Band bottom of a rhombohedral array of quantum dots with space group R3̄m

A particle in the infinite continuum has H = −∇²/(4π²) + V. The cell is spanned by two unit vectors 120° apart and a perpendicular one of length 2, with extra translations (2/3, 1/3, 1/3) and (1/3, 2/3, 2/3). With centres in fractional coordinates, V = −0.2 in a ball of radius 0.33 centred at (0, 0, 1/2); and V = 0 elsewhere. Bound its least energy E₀.

Bounds are rounded outwards (lower ones down, upper ones up), and each term in a sum's upper bound is rounded up. Percentage widths come from the printed numbers.

The balls fill f = 3×(4π/3)×0.33³/(2×√3/2) ≈ 0.26073003 of the cell. So ⟨V⟩ ≈ −0.05214601, its variance is σ² ≈ 0.007710, and −0.2 ≤ E₀ ≤ −0.05214. Wave vectors are listed in the reciprocal basis, so exp(2πi G·r) is periodic for integers G = (h, j, l) with j + l − h divisible by 3, and |G|² = (4/3)[h² + hj + j² + 0.1875l²]. The ground state is periodic, and every wave but the constant has kinetic energy t = |G|² ≥ 19/12. Temple's bound is ⟨V⟩ − σ²/(19/12 − 0.2 − ⟨V⟩) ≥ −0.05752. Capping all those t at 19/12 lowers H to 19/12 + V minus 19/12 times the projector on the constant. So E is a lower bound if 19/12 + V − E is positive, with harmonic mean at least 19/12. At E = −0.05732 that mean is 1/(0.26073003/(19/12 − 0.14268) + 0.73926997/(19/12 + 0.05732)) ≈ 1.583343.

The Fourier coefficients are V(G) = V f F S, where F = 3(sin x − x cos x)/x³ at x = 2π|G| × radius, and S is the mean of exp(−2πi G·r) over the centres. Let w sum |V(G)|² over a set of equivalent G, so that by Parseval the w total σ². Off the constant, H ≥ t − 0.2, so by the Schur complement any E below 83/60 with Σ w/(t − 0.2 − E) ≤ ⟨V⟩ − E is a lower bound. Try E = −0.05584, with F and w calculated from unrounded values:

G | count | t | x | F | S | w | w/(t − 0.14416) ≤
(1, 0, 1) | 6 | 19/12 | 2.61 | 0.465 | −1 | 0.003535 | 0.002457
(0, 0, 3) | 2 | 2.25 | 3.11 | 0.313 | −1 | 0.0005332 | 0.000254
(0, 1, 2) | 6 | 7/3 | 3.17 | 0.297 | 1 | 0.001435 | 0.000656
(1, 1, 0) | 6 | 4 | 4.15 | 0.058 | 1 | 5.48×10⁻⁵ | 0.000015
(1, 0, 4) | 6 | 16/3 | 4.79 | −0.037 | 1 | 2.26×10⁻⁵ | 0.000005
(0, 2, 1) | 6 | 67/12 | 4.90 | −0.048 | −1 | 3.806×10⁻⁵ | 0.000007
(1, 1, 3) | 12 | 6.25 | 5.18 | −0.070 | −1 | 0.000159 | 0.000027
(2, 0, 2) | 6 | 19/3 | 5.22 | −0.072 | 1 | 8.42×10⁻⁵ | 0.000014

The remaining 0.00185, or 24% of σ², has t ≥ 91/12 and adds at most 0.000249. The total, 0.003684, is under ⟨V⟩ − E ≥ 0.003693, so E₀ ≥ −0.05584, which beats −0.05732.

In real space, cut out a ball of radius 0.44 around each dot, with a free (Neumann) wall, which can only lower the energy. These don't overlap, and H ≥ 0 between them. At E = −0.08693 the radial solution sin(qr)/r has q ≈ 2.1128, no node, and u′/u ≈ −0.5077 at r = 0.33. The outer solution, with decay rate 1.8525 and no slope at the wall, has the lower value −0.5079 there. Joined, they make a positive u with Hu ≥ Eu, so E₀ ≥ −0.08693, which is no better than −0.05584.

Now keep all waves below t = Λ, and write [g] for a function's matrix in them. Schur's bound subtracts ([V²] − [V]²)/(Λ − 0.2 − E) from [V]. Capping the kinetic energy at Λ replaces [V] by [1/(Λ + V − E)]⁻¹ − Λ + E, since a positive g is at least [1/g]⁻¹. Either way, E is a lower bound if t plus that matrix has no eigenvalue below E.

waves | Λ | Ritz (upper) | Schur | capped | width/(⟨V⟩ − E₀) | time
1 | 19/12 | −0.0521 | −0.0575 | −0.0574 | 157% | 2 ms
15 | 4 | −0.05537 | −0.05597 | −0.05596 | 17% | 3 ms
51 | 91/12 | −0.05543 | −0.05570 | −0.05570 | 8.0% | 6 ms
155 | 16 | −0.055503 | −0.055587 | −0.055587 | 2.5% | 27 ms
391 | 30.25 | −0.055522 | −0.055554 | −0.055554 | 0.95% | 0.2 s
999 | 667/12 | −0.055529 | −0.055542 | −0.055542 | 0.38% | 2.1 s

So −0.055542 ≤ E₀ ≤ −0.055529. The table's percentages take ⟨V⟩ − E₀ as 0.00338299. From 155 waves on, the width falls about as Λ^−1.5. The Ritz state has kinetic energy 0.0035, and 30% of its weight in the balls, which fill 26%.

Second-order perturbation theory has Σw/t ≈ 0.002233 + 0.000237 + 0.000615 + 0.000014 + 0.000004 + 0.000007 + 0.000025 + 0.000013, plus at most 0.000244. Its energy, in [−0.05554, −0.05529], isn't placed on either side of E₀ by these bounds.

At other strengths:

V scaled by | ⟨V⟩ | capped, one wave | E₀ from 391 waves
−1 | 0.05215 | 0.04756 | [0.049034, 0.049064]
0.25 | −0.01304 | −0.01335 | [−0.013243, −0.013240]
1 | −0.05215 | −0.05732 | [−0.055554, −0.055522]
4 | −0.20858 | −0.30380 | [−0.27013, −0.26958]